Eight impenetrable particles of unequal masses

Point particles of masses 1, 6, 6, 1, 1, 6, 2 and 6 keep that order in a hard box of length 1. H = −Σ(1/mᵢ)∂ᵢ², and ψ vanishes at every contact, so this is a billiard in an 8-simplex. Bound its ground energy E, in units of π².

Bounds are rounded outwards (lower ones down, upper ones up). Percentages come from the printed bounds.

Equal masses m are free fermions with E = 204/m, and adding mass lowers E, so 34 ≤ E ≤ 204.

Let s₀, …, s₈ be the gaps. Their product φ is positive, and its local energy Hφ/φ, whose minimum is a lower bound (Barta), is 2/(s₀s₁) + 1/(3s₁s₂) + 1/(3s₂s₃) + 2/(s₃s₄) + 2/(s₄s₅) + 1/(3s₅s₆) + 1/(s₆s₇) + 1/(3s₇s₈). Apply AM–GM with the weights (8, 2, 3, 6, 6, 2, 5, 4)/36. The resulting monomial is least at s = (8, 10, 5, 9, 12, 8, 7, 9, 4)/72, so π²E ≥ 8×36³/(4⁴·5⁵·6¹²·7⁷·8²⁴·9¹⁸·10¹⁵·12¹⁶·18³·24⁴)^(1/36), or E ≥ 57.09.

Dropping the kinetic energy of every (k + 1)-th particle turns it into a wall that may stand anywhere. A block between walls costs e/length², and by Hölder the blocks together cost at least (Σ∛e)³. Unequal blocks are triangles and tetrahedra, certified by finite elements. Their e and all cube roots are rounded down.

k | frozen particles | blocks' masses and e | cost
1 | 1, 3, 5, 7 | (6) 1/6; (1) 1; (6) 1/6; (6) 1/6 | (0.550 + 1 + 0.550 + 0.550)³ ≥ 18.60
1 | 2, 4, 6, 8 | (1) 1; (6) 1/6; (1) 1; (2) 1/2 | (1 + 0.550 + 1 + 0.793)³ ≥ 37.36
2 | 1, 4, 7 | (6, 6) 5/6; (1, 6) 2.475; (6) 1/6 | (0.941 + 1.352 + 0.550)³ ≥ 22.97
2 | 2, 5, 8 | (1) 1; (6, 1) 2.475; (6, 2) 1.555 | (1 + 1.352 + 1.158)³ ≥ 43.24
2 | 3, 6 | (1, 6) 2.475; (1, 1) 5; (2, 6) 1.555 | (1.352 + 1.709 + 1.158)³ ≥ 75.09
3 | 1, 5 | (6, 6, 1) 5.220; (6, 2, 6) 3.514 | (1.734 + 1.520)³ ≥ 34.45
3 | 2, 6 | (1) 1; (6, 1, 1) 8.718; (2, 6) 1.555 | (1 + 2.058 + 1.158)³ ≥ 74.93
3 | 3, 7 | (1, 6) 2.475; (1, 1, 6) 8.718; (6) 1/6 | (1.352 + 2.058 + 0.550)³ ≥ 62.09
3 | 4, 8 | (1, 6, 6) 5.220; (1, 6, 2) 7.398 | (1.734 + 1.948)³ ≥ 49.91

Each particle moves in k of its k + 1 rows, so E ≥ 18.60 + 37.36 ≥ 55.96, E ≥ (22.97 + 43.24 + 75.09)/2 ≥ 70.65 and E ≥ (34.45 + 74.93 + 62.09 + 49.91)/3 ≥ 73.79. From above, try Πsᵃ, with a power a for each gap.

gap | adjacent Σ1/m | a | Σ(1/m)/(2a − 1) | mean s
s₀ | 1 | 3/2 | 1/2 | 4/33.5 = 0.119
s₁ | 1 + 1/6 = 7/6 | 3/2 | 7/12 | 4/33.5 = 0.119
s₂ | 1/6 + 1/6 = 1/3 | 1 | 1/3 | 3/33.5 = 0.090
s₃ | 1/6 + 1 = 7/6 | 3/2 | 7/12 | 4/33.5 = 0.119
s₄ | 1 + 1 = 2 | 7/4 | 4/5 | 4.5/33.5 = 0.134
s₅ | 1 + 1/6 = 7/6 | 3/2 | 7/12 | 4/33.5 = 0.119
s₆ | 1/6 + 1/2 = 2/3 | 5/4 | 4/9 | 3.5/33.5 = 0.104
s₇ | 1/2 + 1/6 = 2/3 | 5/4 | 4/9 | 3.5/33.5 = 0.104
s₈ | 1/6 | 1 | 1/6 | 3/33.5 = 0.090

With Σ(2a + 1) = 33.5 and the fourth column's sum, Dirichlet's integral gives π²E ≤ 32.5×31.5×(799/180)/4. A polynomial factor improves on it:

degree | terms | E ≤ | excess over 75.09 | time
0 | 1 | 115.2 | 53% | 6 ms
1 | 9 | 111.7 | 49% | 6 ms
2 | 45 | 102.7 | 37% | 9 ms
3 | 165 | 99.57 | 33% | 40 ms

So 75.09 ≤ E ≤ 99.57, where the lower bound is the cost of freezing particles 3 and 6, since each row is a bound by itself. The last trial state has the mean gaps (0.116, 0.121, 0.085, 0.126, 0.150, 0.126, 0.103, 0.103, 0.070).